Si–H stretches of fluoro(chlorodifluoromethyl)silane with 2 quanta

In fluoro(chlorodifluoromethyl)silane (SMILES F[SiH2]C(F)(F)Cl), with the dihedral Cl–C–Si–F near 60°, take 2 Si–H bonds that share their Si atom, and no other motion. With Δrᵢ a bond's extension and Morse parameters a = 1.46 Å⁻¹, let xᵢ = aᵢΔrᵢ ∈ ℝ, pᵢ = −i∂/∂xᵢ and yᵢ = 1 − exp(−xᵢ). Masses, angles and B3LYP/def2-SVP force constants, rounded, give in cm⁻¹

H = 36.9(p₁² + p₂²) − 1.03p₁p₂ + 35800y₁² + 35300y₂² + 420y₁y₂.

With eigenvalues E₀ ≤ E₁ ≤ … counted by multiplicity, enclose the cluster E₃ to E₅, in which the bonds share 2 quanta. All claims are about this model, not about experiment.

Bounds, including derived ones and the highest Ritz value, are rounded outwards (lower ones down, upper ones up), and the fraction paid for each cross term is rounded up. Percentages come from the printed numbers.

Uncoupled, the Morse levels are 2298.713(v + ½) − 36.9(v + ½)² for bond 1 and 2282.604(v + ½) − 36.9(v + ½)² for bond 2. In products of those states the cluster's diagonal energies are 6648.8 for |20⟩; 6706.9 for |11⟩; 6616.6 for |02⟩. Moving one quantum gives elements such as ⟨20|H|11⟩ = −12.1; for harmonic bonds 1 and 2 with a single quantum it would be −0.515·31.04 + 210/31.04 = −9.2, where 31.04 is the geometric mean of √(35800/36.9) and √(35300/36.9). The eigenvalues of this block are the usual local-mode estimate, and are not bounds.

To count levels, pay for each cross term out of its two squares (2|ab| ≤ a² + b²). That leaves 0.986 of the pᵢ² terms and 0.994 of the yᵢ² terms, so H is at least a sum of Morse oscillators with levels 2275.707(v + ½) − 36.3834(v + ½)² for bond 1 and 2259.759(v + ½) − 36.3834(v + ½)² for bond 2. It gives E₃ ≥ 6550.7, which is 63.8 too low. But it has just 6 states with at most 2 quanta, and the lowest of the others, |03⟩, proves E₆ ≥ 8592.2.

That is 1881 above the highest Ritz value in those 6 products, 6710.91, so Temple's inequality, with that Ritz vector's variance, gives E₅ ≥ 6709.91. For the other levels it would divide by spacings inside the cluster. Lehmann's method needs only the outer gap: if (H − λ)(H − 8592.2) is negative on a j-dimensional space, then E_(6−j) > λ. The table gives the distance between Lehmann's and Ritz's bounds before rounding (but with their floating-point margins), for three levels and for the widest in the cluster, which is also given relative to the cluster's spread of 95.9.

quanta in the basis | functions | E₀ | E₃ | E₅ | widest | widest/spread | time
≤ 2 | 6 | 0.0051 | 0.73 | 0.99 | 0.99 | 1.0% | 20 ms
≤ 4 | 15 | 2.0×10⁻⁵ | 0.080 | 0.076 | 0.083 | 0.087% | 20 ms
≤ 6 | 28 | 1.8×10⁻⁷ | 0.00066 | 0.00057 | 0.00066 | 0.00069% | 30 ms
≤ 8 | 45 | 2.3×10⁻⁸ | 9.5×10⁻⁶ | 7.6×10⁻⁶ | 9.5×10⁻⁶ | 9.9×10⁻⁶% | 40 ms

The best enclosures are 2272.20601 ≤ E₀ ≤ 2272.20602 and the following. The last column is the Ritz state's weight on products with all quanta in one bond, uncertified.

level | enclosure | block's eigenvalue | which is | weight
E₃ | [6614.53583, 6614.53585] | 6614.864 | too high | 0.98
E₄ | [6646.25058, 6646.25060] | 6646.579 | too high | 0.97
E₅ | [6710.47554, 6710.47556] | 6710.802 | too high | 0.05

The same calculation encloses the lower clusters. The lowest 2 levels of a cluster span [23.824, 23.825] with 1 quantum and [31.714, 31.715] with 2. So for these Si–H bonds the span provably grows from 1 to 2 quanta.

Gaps and ratios use the printed bounds unless stated. Intermediate decimals and uncertified values are each rounded from full precision.